A waveguide of width 3 with two bulges

x | 0 | 1 | 7 | 9 | 11 | 14 | 20 | 22
ceiling | 3 | 5 | 3 | 5 | 6 | 6 | 5 | 3
floor | 0 | 0 | 0 | 0 | 0 | 0 | 0 | 0

Two hard walls run straight between these heights, and level beyond them. Bound the eigenvalues λₙ of −∇² below the continuum.

Bounds are rounded outwards (lower ones down, upper ones up), and all levels with the potential V are rounded down. Gaps and percentages come from the printed numbers.

The continuum's edge is π²/9 = 1.096623. A cross-section of width w costs at least V = π²/w², so the lowest level of −f″ + Vf is a lower bound. Trial states f(x) times the local transverse ground state instead see W = V + (π²(a² + ab + b²)/3 + (a − b)²/4)/w², where a and b are the floor's and ceiling's slopes. So every level of −f″ + Wf is an upper bound (Born–Huang).

x | w | a, b | Ww²
0 to 1 | 3 to 5 | 0, 2 | 7π²/3 + 1 = 24.03
1 to 7 | 5 to 3 | 0, −1/3 | 28π²/27 + 1/36 = 10.26
7 to 9 | 3 to 5 | 0, 1 | 4π²/3 + 1/4 = 13.41
9 to 11 | 5 to 6 | 0, 1/2 | 13π²/12 + 1/16 = 10.75
11 to 14 | 6 | 0, 0 | π² = 9.870
14 to 20 | 6 to 5 | 0, −1/6 | 109π²/108 + 1/144 = 9.968
20 to 22 | 5 to 3 | 0, −1 | 4π²/3 + 1/4 = 13.41

At the energy edge − κ², the solution that decays on the left starts with f′/f = κ. By Sturm, a level lies lower exactly if f has a node or ends with f′/f < −κ. In unit steps, integrate with each step's least V at κ = 0.88, and with its largest W at κ = 0.85. The integration carries unrounded values.

to x | w there | least V | f′/f | largest W | f′/f
1 | 5 | 0.395 | 0.511 | 2.670 | 1.475
2 | 14/3 | 0.395 | 0.388 | 0.471 | 0.646
3 | 13/3 | 0.453 | 0.374 | 0.547 | 0.502
4 | 4 | 0.526 | 0.418 | 0.641 | 0.512
5 | 11/3 | 0.617 | 0.497 | 0.763 | 0.589
6 | 10/3 | 0.734 | 0.598 | 0.924 | 0.704
7 | 3 | 0.888 | 0.715 | 1.140 | 0.843
8 | 4 | 0.617 | 0.595 | 1.490 | 1.028
9 | 5 | 0.395 | 0.421 | 0.838 | 0.756
10 | 11/2 | 0.326 | 0.299 | 0.430 | 0.465
11 | 6 | 0.274 | 0.192 | 0.356 | 0.304
12 | 6 | 0.274 | 0.120 | 0.274 | 0.153
13 | 6 | 0.274 | 0.063 | 0.274 | 0.043
14 | 6 | 0.274 | 0.014 | 0.274 | −0.058
15 | 35/6 | 0.274 | −0.035 | 0.293 | −0.151
16 | 17/3 | 0.290 | −0.070 | 0.310 | −0.255
17 | 11/2 | 0.307 | −0.091 | 0.330 | −0.406
18 | 16/3 | 0.326 | −0.096 | 0.350 | −0.726
19 | 31/6 | 0.347 | −0.079 | 0.373 | −2.659
20 | 5 | 0.370 | −0.035 | 0.399 | node
21 | 4 | 0.395 | 0.037 | 0.838 | –
22 | 3 | 0.617 | 0.296 | 1.490 | –

The first ends above −0.88 with no node, so no level is below 0.3222. The second has a node, so λ₁ ≤ 0.3742. These and finer steps give these levels, where with V only the first is a bound:

step | levels with V | with W
1 | 0.3330, 0.4707, 0.6088, 0.6600, 0.8617, 1.0111 | 0.3623, 0.5509, 0.8062, 0.8554
1/4 | 0.3403, 0.4897, 0.6510, 0.6931, 0.9122, 1.0564 | 0.3537, 0.5293, 0.7573, 0.7890, 1.0422
1/32 | 0.3426, 0.4956, 0.6654, 0.7040, 0.9283, 1.0711 | 0.3515, 0.5236, 0.7430, 0.7740, 1.0236

Cutting off a lead 1.5 widths down with a Robin wall of coefficient κ leaves a tail that costs at least its threshold minus κ². So λₙ is at least the smaller of that and the cut region's n-th level, which finite elements bound by Lehmann–Goerisch. The same functions, with tails that decay at the rate κ, give upper bounds. Binding is the edge minus the upper bound.

n | κ | lower | upper | binding/edge | gap/binding
1 | 0.8639 | 0.350014 | 0.350015 | 68.1% | 0.00013%
2 | 0.76 | 0.518859 | 0.518860 | 52.7% | 0.00017%
3 | 0.6159 | 0.717118 | 0.717122 | 34.6% | 0.0011%
4 | 0.5892 | 0.749319 | 0.749322 | 31.7% | 0.00086%
5 | 0.3436 | 0.978484 | 0.978490 | 10.8% | 0.0051%

Neumann cuts at x = 0 and 22 leave level 6 at or above 1.102, so exactly five levels lie below the edge. Of the binding energies of the first five, in steps of 1/32, V gives 101%, 104%, 114%, 113% and 142%, and W gives 100%, 99%, 93%, 93% and 62%. The stepped V also has one spurious level.